Sum-rule bounds on the polarizability of CCCO

CCCO is linear, in the order C–C′–C″–O along z. It has C–C′ = 1.28 Å, C′–C″ = 1.30 Å and C″–O = 1.15 Å. Ĥ is the Coulomb Hamiltonian of 6 electrons (20 more are frozen) in 6 orbitals: 9σ² 2π⁴ of Hartree–Fock (RHF) in aug-cc-pVDZ, and the 3 virtual combinations spanning their coupled response to an electric field along z. Its rounded integrals define a finite-basis problem, not the continuum one. Energies are in Eh, with totals counted from E(RHF) = −188.350 Eh. The Fock levels are 9σ −0.490 (94% on C), 2π −0.439 (57% on C′), v₁ 0.038 and v₂ 0.328. Percentages are uncertified weights of orbitals on atoms and, below, of vectors in excitations i → a of the RHF determinant (only the largest are listed).

ψ is the lowest of 55 ¹A₁ states (in C₂v). An excited state n, at ω above it, has strength s = |⟨n|Z|ψ⟩|², where Z sums the electrons' coordinates. Bound α_zz = 2Σs/ω in atomic units, from the sums m_k = Σsωᵏ, which are expectation values in ψ, and a sharp floor under ω. Bounds are rounded outwards. Widths are taken from the printed bounds; other table entries, intermediate steps and diagnostics use unrounded values.

Z takes ψ into 54 excited ¹A₁ states, as 79% 2π → v₁, 14% 9σ → v₂ and 5.3% 2π³ → v₁³. The lowest (99% 2π → v₁) has ω ≥ Δ = 0.216. Both ψ and Δ come from an untimed diagonalization, and are then verified. The sums are m₀ = 9.75134, m₁ = 3.78463, m₂ = 1.48556 and m₃ = 0.597235. Putting every ω at Δ gives Unsöld's α_zz ≤ 2m₀/Δ = 19.503/0.216 ≈ 90.3. The mean is a₁ = m₁/m₀ = 0.38811, so by convexity α_zz ≥ 19.503/0.38811 ≈ 50.2. With the variance b₁² = m₂/m₀ − a₁² ≈ 0.00171, the worst case is a 2×2 matrix with elements a₁, b₁ and a* that has one level at Δ. That needs a* = 0.216 + 0.00171/(0.38811 − 0.216) ≈ 0.2259, so α_zz ≤ 19.503/(0.38811 − 0.00171/0.2259) ≈ 51.3. From m₃ the true element is a₂ ≈ 0.8502, and 19.503/(0.38811 − 0.00171/0.8502) ≈ 50.51 is a lower bound again. In general the sums through m_2k fix k Lanczos steps, and α_zz = 2m₀/(a₁ − b₁²/(a₂ − b₂²/…)). As the derivatives of 1/ω alternate in sign, this is too low when cut off after a_k (Gauss), and too high when closed by the a* that puts a pole at Δ (Radau):
k | a_k | b_k | a* | α_zz ≥ | ≤ | width/middle
1 | 0.3881 | 0.04137 | 0.2259 | 50.2 | 51.3 | 2.2%
2 | 0.8502 | 0.2923 | 0.3529 | 50.51 | 50.62 | 0.22%
3 | 1.145 | 0.4285 | 0.4477 | 50.537 | 50.554 | 0.034%
4 | 1.419 | 0.4309 | 0.4072 | 50.5408 | 50.5430 | 0.0044%

The 4 steps take 0.6 ms. At k = 2, Gauss puts the rounded strengths 9.675 at 0.384 and 0.076 at 0.854, and Radau 0.100 at 0.216, 9.613 at 0.388 and 0.038 at 0.988. The uncertified spectrum's main lines are 9.49 at 0.382 (88% 2π → v₁), 0.113 at 0.539 (49% 2π² → v₁²) and 0.0716 at 0.542 (46% 2π² → v₁²). Radau's pole at Δ gives 1.8% of its bound, but that level is dark. The upper side has 72% of the unrounded slack. The oscillator strengths sum to 2m₁ = 7.57, against 6 active electrons, and Kirkwood's continuum formula 4m₀²/6 = 63.39 is no lower bound here: it exceeds the upper one.

For comparison, coupled Hartree–Fock with all electrons and all of aug-cc-pVDZ gives α_zz = 66.3 (uncertified). At a frequency ν < 0.216, 2/ω becomes 1/(ω − ν) + 1/(ω + ν). At k = 4, the ν² coefficient of α_zz lies in [342.21, 342.53], and α_zz(ν) in:
ν | k = 1 | k = 2 | k = 4
0.065 | [51.7, 53.1] | [51.99, 52.15] | [52.0295, 52.0333]
0.13 | [56.6, 59.6] | [57.01, 57.44] | [57.075, 57.091]
0.19 | [66.0, 81.8] | [66.7, 69.5] | [66.91, 67.05]

Changing C″–O from 1.15 Å, with new orbitals:
C″–O | Δ | m₀ | a₁ | b₁ | α_zz at k = 1 | at k = 4
1.00 Å | 0.232 | 8.966 | 0.3955 | 0.0375 | [45.34, 46.03] | [45.5267, 45.5284]
1.30 Å | 0.206 | 10.54 | 0.3810 | 0.0434 | [55.3, 56.6] | [55.6996, 55.7011]
1.60 Å | 0.196 | 11.29 | 0.3551 | 0.0715 | [63.6, 67.9] | [65.0568, 65.0621]

So α_zz rises at each step from 1.00 Å to 1.60 Å.